Band minimum with anisotropic spin–orbit coupling, in a square lattice with plane group p4gm

A spin-½ particle in the infinite plane has H = p² + 1.5 p₁σy − 0.75 p₂σx + V, where p₁ and p₂ are the components of −i∇ along ∇x and across it (on the side of ∇y), and

V = −2.5 C₁ + 0.8 C₂
C₁ = cos x cos y
C₂ = sin 4x sin y − sin x sin 4y

Lengths are in units of a/2π and energies of (2πħ/a)²/2m, for a square of side a. Reciprocal vectors G = (h, j) have integer entries, and |G|² = h² + j². Bound its least energy E₁ over all Bloch vectors.

Bounds are rounded outwards (lower ones down, upper ones up), and squared distances are rounded up. Percentages come from the printed numbers.

Term by term V ≥ −(2.5×1 + 0.8×2) = −4.1, and subdividing the cell proves V ≥ v = −2.51. First bound E₀, the least energy of p² + V, whose eigenfunction is positive and so fully symmetric.

function | t = p² | mean square
f₁ = 1 | 0 | 1
f₂ = cos x cos y | 2 | 1/4
f₃ = cos 2x + cos 2y | 4 | 1
f₄ = cos 2x cos 2y | 8 | 1/4
f₅ = sin 3x sin 2y − sin 2x sin 3y | 13 | 1/2
f₆ = sin 4x sin y − sin x sin 4y | 17 | 1/2
f₇ = sin 5x sin 2y − sin 2x sin 5y | 29 | 1/2

C₁f₁ = f₂
C₂f₁ = f₆
Vf₁ = −2.5 f₂ + 0.8 f₆
C₁f₂ = (1/4) f₁ + (1/4) f₃ + (1/4) f₄
C₂f₂ = (1/4) f₅ + (1/4) f₇
Vf₂ = −0.625 f₁ − 0.625 f₃ − 0.625 f₄ + 0.2 f₅ + 0.2 f₇

Orthogonal to f₁ and f₂, p² + V ≥ t + v ≥ 4 − 2.51 = 1.49. So E = −0.79 is a lower bound if the Schur complement of p² + V − E on f₁ and f₂ is nonnegative. Each other function lowers that by at most the product of its couplings over t + v − E, which leaves [[a, b], [b, c]], with
a = 0.79 − 0.32/15.28 ≥ 0.769
c = 0.6975 − 0.390625/2.28 − (25/256)/6.28 − 0.02/11.28 − 0.02/27.28 ≥ 0.5081
b = −0.625
As a > 0 and ac ≥ b², E₀ ≥ −0.79. From above, f₁ + u f₂ has energy (−1.25 u + 0.5 u²)/(1 + 0.25 u²), and u = 0.96 gives E₀ ≤ −0.600. More functions give −0.6953 ≤ E₀ ≤ −0.6952.

Without V the least energy is min [p² − 1.5 |p|] = −0.5625, so E₁ ≥ −3.073. Multiplying the minimizing spinor plane wave by that eigenfunction gives E₁ ≤ E₀ − 0.5625 ≤ −1.257. Completing squares, H = (p₁ + 0.75σy)² + (p₂ − 0.375σx)² − 0.703125 + V. A gauge field, even a matrix one, can't bring the kinetic energy below that of the spinor's modulus, so this diamagnetic inequality gives E₁ ≥ E₀ − 0.703125 ≥ −1.399. Or give a share s of p² to the spin terms and the rest to V, and add the two parts' least energies. These rows include the best of s = 0.1, 0.2, …, 0.9:

s | spin part ≥ | lattice part ≥ | E₁ ≥
0.4 | −1.407 | −0.988 | −2.395
0.6 | −0.938 | −1.224 | −2.162
0.8 | −0.704 | −1.574 | −2.278

V's symmetries that keep the two axes, with the spin turned to match, and time reversal leave 1/4 of the zone, a quadrilateral with corners Γ = (0, 0), X = (1/2, 0), X′ = (0, 1/2) and M = (1/2, 1/2). Keep 354 spinor waves, and use H ≥ p² − 1.5 |p| − 2.51 on the rest, with |p| ≥ |G| − max |k|, in a Schur complement at energy 0.5, to get a lower matrix. Cut the domain into cells, and let μ be the lower matrix's least eigenvalue at k, which is at most the lowest band there. For any point c, μ − |k − c|² is concave in k, so its least value at the corners bounds the whole cell. With rounded entries, eight triangles give E₁ ≥ −1.326:

corners | μ there | c | squared distance to c | least difference
Γ, (0, 1/4), (1/4, 1/4) | −1.293, −1.282, −1.291 | (0.12, 0.12) | 0.029, 0.032, 0.034 | −1.325
Γ, (1/4, 0), (1/8, 1/8) | −1.293, −1.316, −1.306 | (0.17, 0.01) | 0.029, 0.007, 0.016 | −1.323
(0, 1/4), X′, (1/4, 1/4) | −1.282, −1.233, −1.291 | (0.14, 0.28) | 0.021, 0.068, 0.013 | −1.304
(1/8, 1/8), (1/4, 0), (1/4, 1/4) | −1.306, −1.316, −1.291 | (0.24, 0.07) | 0.017, 0.005, 0.033 | −1.324
(1/4, 0), (3/8, 1/8), (1/4, 1/4) | −1.316, −1.300, −1.291 | (0.25, 0.07) | 0.005, 0.019, 0.033 | −1.324
(1/4, 0), X, (3/8, 1/8) | −1.316, −1.281, −1.300 | (0.3, 0.01) | 0.003, 0.041, 0.019 | −1.322
(1/4, 1/4), X′, M | −1.291, −1.233, −1.215 | (0.23, 0.37) | 0.015, 0.070, 0.090 | −1.306
(1/4, 1/4), X, M | −1.291, −1.281, −1.215 | (0.41, 0.18) | 0.031, 0.041, 0.111 | −1.326

Ritz's value at (7/32, 0), found by the bisection below, gives E₁ ≤ −1.31575. The slack is the distance to the best upper bound, as a share of E₀ − E₁ ≈ 0.621. Now bisect the worst cell repeatedly, each half keeping its parent's bound if that is better. Here the corner values and distances aren't rounded.

method | E₁ ≥ | slack | time
diamagnetic | −1.399 | 13% | –
sharing, s = 0.6 | −2.162 | 136% | –
two triangles | −1.384 | 11% | 0.2 s
eight triangles | −1.3228 | 1.1% | 1.4 s
30 triangles | −1.31588 | 0.021% | 6.0 s

So −1.31588 ≤ E₁ ≤ −1.31575. At Γ the band is at least −1.293, so the minimum isn't there. The spin terms gain between 1.10 and 1.11 times what they do without V. At other couplings:

spin–orbit terms times | E₀ − E₁ | without V | a near-best k
0.5 | [0.157, 0.158] | 0.141 | (0.39, 0)
1 | [0.620, 0.621] | 0.563 | (0.22, 0)
1.5 | [1.344, 1.345] | 1.266 | (0.14, 0)